The Ising ferromagnet in a field on a two-dimensional net with coordination 3, 4 and 5, from its Lee–Yang zeros

The infinite net has sites A, B and C in each cell (r₁,r₂). The bonds are A–A(0,1), A–B(−1,0), A–C, A–C(0,−1), B–B(0,1), B–C and their translates, where a bare letter means cell 0. Relative to all spins up, each bond of unlike spins has weight u = e^(−2βJ) = 1/2, and each down spin z = e^(−2βh) = 2/3. Bound p = lim (ln Z)/N per site.

Bounds, including that on the zeros' angle, are rounded outwards (lower ones down, upper ones up). Gaps come from the printed numbers.

By Lee and Yang all zeros lie at z = e^(iθ), so p is the mean of g(x) = ½ ln(1/9 + (2/3)x) over x = 2 − 2cos θ in [0, 4], and g's derivatives alternate in sign. The cluster expansion p = Σ bₖzᵏ gives cₖ = ⟨cos kθ⟩ = −k bₖ, and then ⟨x⟩ = 2 − 2c₁, ⟨x²⟩ = 6 − 8c₁ + 2c₂, and so on.

A cell has one site of coordination 3, one site of coordination 4 and one site of coordination 5, six bonds, one triangle and one four-ring. Expanding the density of down spins on Weitz's tree of self-avoiding walks gives, per cell of three sites:
3b₁ = u³ + u⁴ + u⁵, so c₁ = −7/96
3b₂ = u⁵ + (5/2)u⁶ − (5/2)u⁸ − u⁹ − (3/2)u¹⁰, so c₂ = −39/1024
3b₃ = 4u⁷ + 5u⁸ − (14/3)u⁹ − 11u¹⁰ − 7u¹¹ + (10/3)u¹² + 5u¹³ + 3u¹⁴ + (10/3)u¹⁵, so c₃ ≈ −0.02922
3b₄ = 3u⁸ + 11u⁹ + (17/2)u¹⁰ − 26u¹¹ − (223/4)u¹² − 8u¹³ + 55u¹⁴ + 44u¹⁵ + (51/4)u¹⁶ − 11u¹⁷ − (31/2)u¹⁸ − 10u¹⁹ − (35/4)u²⁰, so c₄ ≈ −0.02526
3b₅ = 4u⁹ + 14u¹⁰ + 30u¹¹ − 6u¹² − 156u¹³ − 188u¹⁴ + (586/5)u¹⁵ + 382u¹⁶ + 226u¹⁷ − 137u¹⁸ − 265u¹⁹ − (734/5)u²⁰ − 35u²¹ + 47u²² + 54u²³ + 35u²⁴ + (126/5)u²⁵, so c₅ ≈ −0.02353
3b₆ = 8u¹⁰ + 21u¹¹ + 43u¹² + 51u¹³ − 197u¹⁴ − (2015/3)u¹⁵ − (761/2)u¹⁶ + 1191u¹⁷ + (6319/3)u¹⁸ + 299u¹⁹ − (4347/2)u²⁰ − 2090u²¹ − (625/2)u²² + 973u²³ + (3329/3)u²⁴ + 558u²⁵ + (145/2)u²⁶ − (616/3)u²⁷ − (399/2)u²⁸ − 126u²⁹ − 77u³⁰, so c₆ ≈ −0.02242
The next cₖ are about −0.0209, −0.0200, −0.0189, −0.0179.

For k = 0, 1, …, the moments mₖ = ⟨xᵏ⟩ begin 1, 103/48, 9995/1536, 133871/6144, then about 76.4508, 275.656. The means of (4 − x)xᵏ begin 89/48, 1063/512, 8683/2048, 5612407/524288, then about 30.1475. These means, and the rules and series below, use the unrounded cₖ.

A Gauss, Radau or Lobatto rule replaces the spectrum by a few weighted nodes with the same moments up to order K, fixing none, one or both ends of x's range as nodes. The others are the roots of a polynomial that is orthogonal under the weight which vanishes at those ends. The rule integrates a Hermite interpolant of g, whose remainder has one sign, so rules with a node at 0 give lower bounds and the others upper bounds.
K = 1: Lobatto gives (89/192) g(0) + (103/192) g(4) ≈ −0.5093 + 0.2740, so p ≥ −0.236.
   Gauss gives g(103/48), so p ≤ 0.217.
K = 2: Radau gives 0.2924 g(0) + 0.70762 g(3.0325) ≈ −0.3212 + 0.2680, so p ≥ −0.054.
   Radau gives 0.6437 g(1.120) + 0.3563 g(4) ≈ −0.049 + 0.182, so p ≤ 0.133.
K = 3: Lobatto gives 0.20937 g(0) + 0.51927 g(2.042) + 0.27136 g(4) ≈ −0.230 + 0.100 + 0.139, so p ≥ 0.009.
   Gauss, from the roots of 4488704x² − 18462944x + 10409679, gives 0.4677 g(0.6744) + 0.5323 g(3.439) ≈ −0.1353 + 0.2334, so p ≤ 0.099.
K = 4: Radau, from the roots of x² − 5.047x + 5.150, gives 0.1607 g(0) + 0.4069 g(1.420) + 0.4324 g(3.627) ≈ −0.177 + 0.011 + 0.201, so p ≥ 0.035.
   Radau, from the roots of x² − 3.1110x + 1.1968, gives 0.3640 g(0.4497) + 0.4196 g(2.661) + 0.2164 g(4) ≈ −0.162 + 0.133 + 0.111, so p ≤ 0.082.

Gaps are relative to the last row's midpoint, p ≈ 0.0625, and K = 9 is skipped.
K | p ≥ | p ≤ | gap/p
5 | 0.047 | 0.074 | 43%
6 | 0.054 | 0.069 | 24%
7 | 0.0578 | 0.0662 | 13%
8 | 0.0598 | 0.0647 | 7.8%
10 | 0.0615 | 0.0634 | 3.0%
These rules and 10 exact moments took 2 s. Up to K = 2 the lower rules don't beat the trivial p ≥ 0. The cluster expansion begins 7/144 + 13/1536 + 359/124416 + 327/262144 ≈ 0.06121. Over a range of z, until the bounds grow wide, K = 8 gives:
z | p ≥ | p ≤
1/10 | 0.007492 | 0.007493
1/4 | 0.019601 | 0.019603
1/2 | 0.04286 | 0.04326
2/3 | 0.0598 | 0.0647
3/4 | 0.066 | 0.080

The magnetization is M = ⟨(5/9)/(1/9 + (2/3)x)⟩. That function's derivatives have the opposite signs, so the K = 10 rules swap sides and give 0.809 ≤ M ≤ 0.847. The lowest node of the upper rule for p, x = 0.1075, proves that zeros come within 0.330 radians of z = 1.